Magnetization steps of spins 1 on a gyroelongated hexagonal pyramid

All 13 sites have spin s = 1. H = Σ J Sᵢ·Sⱼ over 30 bonds:
J = 2 on 1–7, 2–8, 3–9, 4–10, 5–11, 6–12, 7–8, 7–12, 8–9, 9–10, 10–11, 11–12
J = 1 on the path 1–2–…–7, 1–6, 1–8, 1–13, 2–9, 2–13, 3–10, 3–13, 4–11, 4–13, 5–12, 5–13, 6–13
Bound the lowest energy E(S) of each total spin. With M the total Sᶻ, which M are provably the ground state's in H − hM?

Bounds on E(S) are rounded outwards (lower ones down, upper ones up), and the largest ε is rounded up. Gaps, steps and percentages come from the printed numbers.

The polarized state has E(13) = 18×1 + 12×2 = 42. A magnon Σ uᵢS⁻ᵢ lowers this by ε if εuᵢ = Σⱼ J sⱼ(uᵢ − uⱼ). Here Σⱼ J sⱼ is 6 on {1…6,13} and 7 on {7…12}, which leads to ε(ε − 6)²(ε − 10)²(ε² − 10ε + 18)²(ε² − 13ε + 39)(ε² − 19ε + 87) = 0. The largest ε is the top root of ε² − 19ε + 87, just under 11.3028. With each spin split into 2s spins 1/2, magnons are bosons whose hard cores and SᶻSᶻ repulsion (J > 0) only raise the energy, so E(13 − k) ≥ 42 − 11.3028k, and ε is the saturation field.

For S = 11, split H − 12M into solvable pieces, whose minima add up to a lower bound. S(A) sums the spins on the sites A, and a ⊗ b → c gives the sizes of two spins and of their sum. M′ is a piece's own M:
  S₁·S₂ − 2M′ is least at 1 ⊗ 1 → 1: −1 − 2×1 = −3; likewise S₁·S₆, S₂·S₃, S₃·S₄, S₄·S₅ and S₅·S₆
  −S₁·S₈ is least at 1 ⊗ 1 → 2: −1; likewise S₂·S₉, S₃·S₁₀, S₄·S₁₁, S₅·S₁₂ and S₆·S₇
  S₁·S₁₃ − 2M′ is least at 1 ⊗ 1 → 1: −1 − 2×1 = −3; likewise S₂·S₁₃, S₃·S₁₃, S₄·S₁₃, S₅·S₁₃ and S₆·S₁₃
  S(1,7,8)² − 6M′ is least at spin 2: 6 − 6×2 = −6; likewise S(2,8,9)², S(3,9,10)², S(4,10,11)², S(5,11,12)² and S(6,7,12)²
Bonds in several pieces get their full J: 2 − 1 = 1 on 1–8 (and bonds equivalent by symmetry). The pieces' fields total 6 + 3×2 = 12 on 1…6; 2×6 = 12 on 7…12; 6×2 = 12 on 13. Subtract the squares' s(s+1) terms, 36. The sum is −6×3 − 6×1 − 6×3 − 6×6 − 36 = −114, so at M = S, E(S) ≥ −114 + 12S.

A moment bound minimizes ⟨H⟩ requiring only ⟨O†O⟩ ≥ 0 for spin polynomials O of a given degree, and that S² acts as S(S+1) in the moments used. From degree 2 it also uses two facts about a sector's lowest state: ⟨[H, Sᵢ·Sⱼ×Sₖ]⟩ = 0, and ⟨[O, [H, O]]⟩ ≥ 0 for O = Σ c Sᵢ·Sⱼ. At S = 11 the sizes are 14 (<0.1 s) and 537 (2 s) moments. Certified bounds on E(S), with the pieces retuned for each S:
S | multiplets | magnons ≥ | pieces ≥ | degree 1 ≥ | degree 2 ≥ | trial ≤
12 | 12 | 30.697 | 30.000 | 9.552 | 30.222 | 30.698
11 | 78 | 19.394 | 18.000 | 0.313 | 19.655 | 20.231
10 | 351 | 8.091 | 6.000 | −8.085 | 10.222 | 10.950
9 | 1209 | −3.212 | −2.728 | −15.671 | 1.834 | 2.664
8 | 3354 | −14.514 | −10.875 | −22.469 | −5.607 | −4.701
7 | 7722 | −25.817 | −18.750 | −28.491 | −12.163 | −11.213
6 | 15,015 | −37.120 | −25.500 | −33.749 | −17.869 | −16.921
5 | 24,882 | −48.423 | −31.500 | −38.251 | −22.746 | −21.839
4 | 35,178 | −59.726 | −36.750 | −42.001 | −26.802 | −25.968
3 | 42,042 | −71.028 | −40.500 | −45.001 | −30.037 | −29.305
2 | 41,262 | −82.331 | −43.200 | −47.251 | −32.449 | −31.808
1 | 30,537 | −93.634 | −45.600 | −48.751 | −34.042 | −33.483
0 | 11,298 | −104.937 | −48.000 | −49.496 | −34.815 | −34.240

Relative to the spectrum's width, about 42 + 34.24 = 76.24, the worst gaps to the trial energies are 93% for magnons (at S = 0), 18% for pieces (at S = 0), 28% for degree 1 (at S = 12) and 1.2% for degree 2 (at S = 7).

M = S is lowest wherever its trial energy − hS is below the lower bound − hS′ of every other spin S′. That proves these steps below saturation:
  M = 0 between h = 0 and −34.042 + 34.24 = 0.198
  M = 11 between h = 20.231 − 10.222 = 10.009 and 30.697 − 20.231 = 10.466
  M = 12 between h = 30.698 − 19.655 = 11.043 and 42 − 30.698 = 11.302
The widest of these, at 11/13 of the full M, spans 4.0% of the saturation field. The table leaves M = 1, 2, 3, 4, 5, 6, 7, 8, 9 and 10 undecided.